A Delsarte–Yudin test of an eigenspace embedding of the dual polar graph of O⁺(6, 2) as a ground state of 1/r⁴ on S¹³

N = 30 classical particles lie on the unit sphere in ℝ¹⁴, and r is the chord between two. The energy E sums 1/r⁴ over all 435 pairs, and E₀ is its minimum. The candidate is the vertices of the dual polar graph of O⁺(6, 2), which is distance-regular with intersection array {7, 6, 4; 1, 3, 7}, projected on the eigenspace 2 of its adjacency matrix and normalized.

Bounds are rounded outwards (lower ones down, upper ones up). Unlike other decimals, differences from a bound (also as percentages) use its printed value, and shares of the slack are rounded so that they add up.

A vertex has 7, 14, 8 others at graph distances 1, 2, 3. The eigenvalue equation for the inner products t_i at distance i reads 7t₁ = 2, 1 + 6t₂ = 2t₁, 3t₁ + 4t₃ = 2t₂, so they are 2/7, −1/14, −1/4. Their squares sum to 15/7 over all vertices, which confirms the dimension 30/(15/7) = 14.

With t = x·y = 1 − r²/2, a pair has f(t) = 1/(2 − 2t)². The zonal polynomials of S¹³ are P₁ = t, P₂ = (14t² − 1)/13, P₃ = (16t³ − 3t)/13, P₄ = (96t⁴ − 32t² + 1)/65, P₅ = (24t⁵ − 12t³ + t)/13, … Decimals are calculated from unrounded values, and then rounded.
t | partners n | f | P₂ | P₃ | P₄ | P₅
−1/4 | 8 | 4/25 | −1/104 | 1/26 | −1/104 | −11/1664
−1/14 | 14 | 49/225 | −1/14 | 11/686 | 31/2401 | −347/67228
2/7 | 7 | 49/100 | 1/91 | −166/4459 | −467/31213 | 866/218491
So E/N = ½ Σ n f = 6983/1800. The candidate's structure factors S_k = 1 + Σ n P_k are S₁ = 0, S₂ = 0, S₃ = 810/637, S₄ = 4455/4459, S₅ = 64395/71344, so it's a 2-design. Any configuration's S_k are sums of squares, and for h = Σ c_k P_k,
2E/N = 30c₀ − h(1) + Σ n (f − h) + Σ_(k≥1) c_k S_k.
A bound needs h ≤ f and c₁, c₂, … ≥ 0.

Interpolating f at its own −1/4, −1/4, −1/14, −1/14, 2/7, 2/7 gives Newton coefficients 4/25, 32/125, 2128/5625, 40768/84375, 400624/421875, 1.7119, and h = 0.32358 + 0.77834 P₁ + (36517/31250) P₂ + 1.522 P₃ + (17836/16875) P₄ + 0.9273 P₅. It proves E₀/N ≥ 1.965, and misses the candidate by (c₃S₃ + c₄S₄ + c₅S₅)/2 ≈ 1.91.

In an ideal 3-design, the 29 partners would have Σt = −1, Σt² = 8/7, Σt³ = −1. Gauss quadrature puts them at the roots of 105t² + 91t − 1, that is at −0.8775, 0.0109, with weights 1.48, 27.52. Let h touch f nearby. The divided differences of f at −4/5, −4/5, 0, 0 are
order 0: 25/324, 25/324, 1/4, 1/4
order 1: 125/1458, 35/162, 1/2
order 2: 475/2916, 115/324
order 3: 175/729
Newton's products expand as
t + 4/5 = 4/5 + P₁
(t + 4/5)² = 249/350 + (8/5) P₁ + (13/14) P₂
(t + 4/5)²t = 4/35 + (331/400) P₁ + (52/35) P₂ + (13/16) P₃
So h = 11801/40824 + (2119/3888) P₁ + (20735/40824) P₂ + (2275/11664) P₃. The slack f − h = (25/2916)(t + 4/5)²t²(37 − 28t)/(1 − t)² is nonnegative on [−1, 1). Hence E₀/N ≥ (30c₀ − h(1))/2 = (30 × 11801/40824 − 83/54)/2, and
3.567 ≤ E₀/N ≤ 3.880.

These bounds differ by 0.313, which is 33% of the 0.954 saved over random positions. Of the slack, 5.8% comes from t = −1/4, 1.8% from t = −1/14, 52.6% from t = 2/7 and 39.8% from S₃. The candidate is not a ground state: numerical descent reaches a verified E/N ≤ 3.586, which is below the candidate's E/N by 0.293, or 94% of the gap. So 3.567 ≤ E₀/N ≤ 3.586.

Lower degrees give 3.38 (degree 1, contacts at −0.034) and 3.55 (degree 2, contacts at −1, 0.005).